Free energy of the Ising antiferromagnet on the diamond lattice

The infinite diamond lattice has sites A and B in each cell (x,y,z). The bonds are A–B, A–B(−1,0,0), A–B(0,−1,0), A–B(0,0,−1) and their translates, where a bare letter means cell 0. Each site has a spin + or −, and δᵢⱼ is 1 for equal spins and 0 otherwise. The Boltzmann weight has a factor (1/2)^δᵢⱼ for each bond. Up to a shift of the energy's zero, that is H = −ΣJσᵢσⱼ with βJ = −0.347. Z sums these weights on a box of N sites with free boundaries. Bound p = lim (ln Z)/N, which is −βf per site.

Bounds are rounded outwards (lower ones down, upper ones up). Gaps and percentages come from the printed numbers.

Give the states +, − independent probabilities (9/10, 1/10) on A; (1/10, 9/10) on B. By Gibbs–Bogoliubov, p is at least any state's entropy plus its mean log weight, here 0.3251 + (9/25) ln(1/2), so p ≥ 0.0755.

Order the sites by z, then y, then x, then letter, and write the weight as a product of one factor W per site, which depends on that site and on a few earlier ones, its shield. Summing over the last site turns its W into a number R(shield), and so on backwards, so each site multiplies Z by between min R and max R. Moving a positive factor from some sites in one W to their translates in another leaves p unchanged, and can make R more even. Each site is numbered 0, and its shield 1, 2, … is the first k of its list, but always includes those before the semicolon, with which it interacts.
A: B(−1,0,0), B(0,−1,0), B(0,0,−1); B(1,−1,0), B(0,1,−1), B(1,0,−1), B(1,1,−1), B(2,−1,0), B(0,2,−1), B(−1,2,−1), B(−1,1,−1), B(2,0,−1)
B: A; B(1,−1,0), B(0,1,−1), B(1,0,−1), B(−1,0,0), B(1,1,−1), B(2,−1,0), B(0,2,−1), B(0,−1,0), B(−1,2,−1), B(−1,1,−1), B(2,0,−1)
Shield states are listed up to reversing all spins.

With nothing moved, only the sites that interact with site 0 matter.
A: W = (1/2)^(δ₀₁ + δ₀₂ + δ₀₃), so R(+++) = 1/8 + 1 = 9/8, R(++−) = R(+−+) = R(+−−) = 1/4 + 1/2 = 3/4.
B: W = (1/2)^δ₀₁, and R = 1/2 + 1 = 3/2 always.
Hence 3/4 × 3/2 ≤ e^(2p) ≤ 9/8 × 3/2, and 0.058 ≤ p ≤ 0.262.

At k = 3, move factors from 1,2 of A to 0,2 of B and 2,3 of A to 0,3 of B.
A: W = (1/2)^(δ₀₁ + δ₀₂ + δ₀₃) · (9/11)^(δ₁₂ + δ₂₃), so R(+++) = 81/968 + 81/121 = 729/968, R(++−) = R(+−−) = 9/44 + 9/22 = 27/44, R(+−+) = 1/4 + 1/2 = 3/4.
B: W = (1/2)^δ₀₁ · (11/9)^(δ₀₂ + δ₀₃), so R(+++) = 121/162 + 1 = 283/162, R(++−) = R(+−+) = 11/18 + 11/9 = 11/6, R(+−−) = 1/2 + 121/81 = 323/162.
Hence 27/44 × 283/162 ≤ e^(2p) ≤ 729/968 × 323/162, and 0.034 ≤ p ≤ 0.204.

At k = 4, move factors from 1,2 of A to 0,2 of B; 1,3 of A to 0,4 of B; 2,3 of A to 0,3 of B and 3,4 of B to 0,2 of B.
A: W = (1/2)^(δ₀₁ + δ₀₂ + δ₀₃) · (9/11)^(δ₁₂ + δ₁₃ + δ₂₃), so R(++++) = R(+++−) = 0.0685 + 0.5477 = 0.6162, and otherwise R = 0.6136.
B: W = (1/2)^δ₀₁ · (11/9)^(δ₀₂ + δ₀₃ + δ₀₄) · (24/25)^(δ₀₂ − δ₃₄), so R(++++) = 0.913 + 1.042 = 1.955, R(+++−) = R(++−+) = 0.717 + 1.222 = 1.939, R(++−−) = 0.611 + 1.556 = 2.167, R(+−++) = 0.778 + 1.222 = 2.000, R(+−+−) = R(+−−+) = 0.611 + 1.434 = 2.045, R(+−−−) = 0.521 + 1.826 = 2.347.
Hence, rounding outwards, 0.6136 × 1.939 ≤ e^(2p) ≤ 0.6162 × 2.347, and 0.086 ≤ p ≤ 0.185.

Next, arbitrary moved factors are optimized for each side separately, the lower one by a local search. The upper bound is then the Markov entropy decomposition, which replaces the entropy per site by that of a site given its shield. Gaps are relative to Δ = p, the gain over uniformly random states, which is 0.123 at the midpoint of the best bounds.
k | shield states | p ≥ | p ≤ | gap/Δ | time
1 | 5 | 0.094 | 0.262 | 137% | 0.1 s
2 | 6 | 0.097 | 0.203 | 86% | 0.2 s
3 | 8 | 0.100 | 0.203 | 84% | 0.2 s
4 | 16 | 0.106 | 0.158 | 42% | 0.2 s
6 | 64 | 0.110 | 0.147 | 30% | 0.3 s
8 | 256 | 0.111 | 0.147 | 29% | 0.4 s
10 | 1,024 | 0.113 | 0.138 | 20% | 6 s
12 | 4,096 | 0.116 | 0.130 | 11% | 21 s

Adding B(1,−1,0) for A and B(1,0,−1) for B at k = 4 divides the gap by 2.0, while adding B(0,1,−1) for B at k = 3 removes 2.8% of it. The Bethe approximation, 0.1178, is not excluded by the bounds. At k = 8, the upper bound is 0.262 with nothing moved, no better with one-site factors and 0.147 with pairs, as with all factors.

The local distribution that attains the k = 12 upper bound has, uncertified, ⟨δᵢⱼ⟩ = 0.281, against 0.180 in the product state. With the weight (1/2)^(δᵢⱼ) changed to w^(δᵢⱼ), the bounds on p are these.
w | product state ≥ | k = 8 ≥ | k = 8 ≤
1/5 | 0.001 | 0.00173 | 0.00258
1/3 | 0.012 | 0.015 | 0.028
2/5 | 0.027 | 0.036 | 0.062
1/2 | 0.075 | 0.111 | 0.147
3/5 | 0.182 | 0.242 | 0.256
2/3 | 0.287 | 0.3268 | 0.3319
4/5 | 0.470 | 0.48226 | 0.48274